The total spin of the ground state of a Heisenberg magnet on a strip of three triangles

Site i has spin sᵢ and spin vector Sᵢ (ħ = 1). How large can the total spin of a ground state be, and how much does a larger spin cost?
  (a) H = 4S₁·S₂ + 4S₁·S₃ + S₂·S₃ + 4S₂·S₄ + S₃·S₄ + 4S₃·S₅ + 4S₄·S₅, with all spins 3/2
  (b) H = S₁·S₂ + 2S₁·S₃ + 3S₂·S₃ + 3S₂·S₄ + 3S₃·S₄ + 2S₃·S₅ + S₄·S₅, with all spins 1

Bounds are rounded outwards (lower ones down, upper ones up). Percentages come from the rounded numbers as printed.

(a) First take the state with
  S₂ + S₅ (spin 3) and S₄ coupled to spin 3/2 up, with scalar product −6 and ⟨S₂ᶻ⟩ = ⟨S₅ᶻ⟩ = 6/5, ⟨S₄ᶻ⟩ = −9/10
  the singlet S₁·S₃ = −15/4
In a group of sites at its largest spin p, Sᵢ acts as sᵢ/p times the group's spin, and an inner bond gives sᵢsⱼ. The moments follow from a rule: if spins p and q are coupled to total spin S with Sᶻ = S, the first has the mean z component [S(S+1) + p(p+1) − q(q+1)]/(2S + 2). A bond between separate factors of the state gives ⟨Sᵢᶻ⟩⟨Sⱼᶻ⟩. This gives ⟨H⟩ = 4·(−15/4) + 4·(−3) + 4·(−3) = −39.

Over all pairs of a group with total spin S, Σ Sᵢ·Sⱼ = [S(S+1) − Σ sᵢ(sᵢ+1)]/2. Two groups of sites whose spins add up to p and q have, at total spin S, a scalar product of at least [S(S+1) − p(p+1) − q(q+1)]/2. When a block's field μ equals one of its allowed values of S, S(S+1)/2 − μS is least there. A multiplet of spin 7/2 or more has a member with Σᵢ Sᵢᶻ ≥ 7/2. On it, write H as the sum of the left sides in
  3[S₁·S₂ − 2(S₁ + S₂)ᶻ] ≥ 3[(6 − 2·(15/4))/2 − 4] = −57/4
  (7/4)[S₁·S₃ − 2(S₁ + S₃)ᶻ] ≥ (7/4)[(6 − 2·(15/4))/2 − 4] = −133/16
  (11/8)[S₂·S₄ − (S₂ + S₄)ᶻ] ≥ (11/8)[(2 − 2·(15/4))/2 − 1] = −165/32
  (21/8)[S₂·S₄ − 2(S₂ + S₄)ᶻ] ≥ (21/8)[(6 − 2·(15/4))/2 − 4] = −399/32
  (7/4)[S₃·S₅ − 2(S₃ + S₅)ᶻ] ≥ −133/16
  3[S₄·S₅ − 2(S₄ + S₅)ᶻ] ≥ −57/4
  (5/4)[S₃·(S₁ + S₅) − (5/2)(S₁ + S₃ + S₅)ᶻ] ≥ (5/4)[(35/4 − 15/4 − 12)/2 − 25/4] = −195/16
  S₁·S₂ + S₁·S₃ + S₂·S₃ − (5/2)(S₁ + S₂ + S₃)ᶻ ≥ (35/4 − 3·(15/4))/2 − 25/4 = −15/2
  S₃·S₄ + S₃·S₅ + S₄·S₅ − (5/2)(S₃ + S₄ + S₅)ᶻ ≥ −15/2
  (121/8)Σᵢ Sᵢᶻ ≥ 847/16
The shared terms add up: 3 + 1 = 4 for S₁·S₂, S₄·S₅; −3·2 − (7/4)·2 − (5/4)·(5/2) − 1·(5/2) + 121/8 = 0 for S₁ᶻ; −3·2 − 11/8 − (21/8)·2 − 1·(5/2) + 121/8 = 0 for S₂ᶻ; 7/4 + 5/4 + 1 = 4 for S₁·S₃, S₃·S₅; −(7/4)·2 − (7/4)·2 − (5/4)·(5/2) − 1·(5/2) − 1·(5/2) + 121/8 = 0 for S₃ᶻ; 11/8 + 21/8 = 4 for S₂·S₄; −11/8 − (21/8)·2 − 3·2 − 1·(5/2) + 121/8 = 0 for S₄ᶻ; −(7/4)·2 − 3·2 − (5/4)·(5/2) − 1·(5/2) + 121/8 = 0 for S₅ᶻ. So its energy is at least −37.

Every ground state therefore has spin at most 5/2, and reaching spin 7/2 costs at least −37 + 39 = 2. Numerically (uncertified) the two energies are −48.992 and −24.347, so that is 8.1% of the true cost.

(b) First take the state with
  S₁ + S₅ (spin 2) and S₃ coupled to spin 1 up, with scalar product −3 and ⟨S₁ᶻ⟩ = ⟨S₅ᶻ⟩ = 3/4, ⟨S₃ᶻ⟩ = −1/2
  the singlet S₂·S₄ = −2
This gives ⟨H⟩ = 2·(−3/2) + 3·(−2) + 2·(−3/2) = −12.

A multiplet of spin 3 or more has a member with Σᵢ Sᵢᶻ ≥ 3. On it, write H as the sum of the left sides in
  (2/3)[S₁·S₂ − 2(S₁ + S₂)ᶻ] ≥ (2/3)[(6 − 2·2)/2 − 4] = −2
  (2/3)[S₄·S₅ − 2(S₄ + S₅)ᶻ] ≥ −2
  (1/3)[S₂·(S₁ + S₄) − 3(S₁ + S₂ + S₄)ᶻ] ≥ (1/3)[(12 − 2 − 6)/2 − 9] = −7/3
  (2/3)[S₃·(S₁ + S₅) − 2(S₁ + S₃ + S₅)ᶻ] ≥ (2/3)[(6 − 2 − 6)/2 − 4] = −10/3
  (2/3)[S₃·(S₁ + S₂ + S₅) − 3(S₁ + S₂ + S₃ + S₅)ᶻ] ≥ (2/3)[(12 − 2 − 12)/2 − 9] = −20/3
  (2/3)[S₃·(S₁ + S₄ + S₅) − 3(S₁ + S₃ + S₄ + S₅)ᶻ] ≥ −20/3
  (1/3)[S₄·(S₂ + S₅) − 3(S₂ + S₄ + S₅)ᶻ] ≥ −7/3
  (7/3)[S₂·S₃ + S₂·S₄ + S₃·S₄ − (S₂ + S₃ + S₄)ᶻ] ≥ (7/3)[(2 − 3·2)/2 − 1] = −7
  (23/3)Σᵢ Sᵢᶻ ≥ 23
Here 2/3 + 1/3 = 1 for S₁·S₂, S₄·S₅; −(2/3)·2 − (1/3)·3 − (2/3)·2 − (2/3)·3 − (2/3)·3 + 23/3 = 0 for S₁ᶻ; −(2/3)·2 − (1/3)·3 − (2/3)·3 − (1/3)·3 − 7/3 + 23/3 = 0 for S₂ᶻ, S₄ᶻ; −(2/3)·2 − (2/3)·2 − (2/3)·3 − (2/3)·3 − (1/3)·3 + 23/3 = 0 for S₅ᶻ; 1/3 + 1/3 + 7/3 = 3 for S₂·S₄; 2/3 + 2/3 + 2/3 = 2 for S₁·S₃, S₃·S₅; −(2/3)·2 − (2/3)·3 − (2/3)·3 − 7/3 + 23/3 = 0 for S₃ᶻ; 2/3 + 7/3 = 3 for S₂·S₃, S₃·S₄. So its energy is at least −28/3 ≥ −9.3334.

Every ground state therefore has spin at most 2, and reaching spin 3 costs at least −28/3 + 12 = 8/3 ≥ 2.6666. Numerically the two energies are −12.597 and −7.621, so that is 54% of the true cost.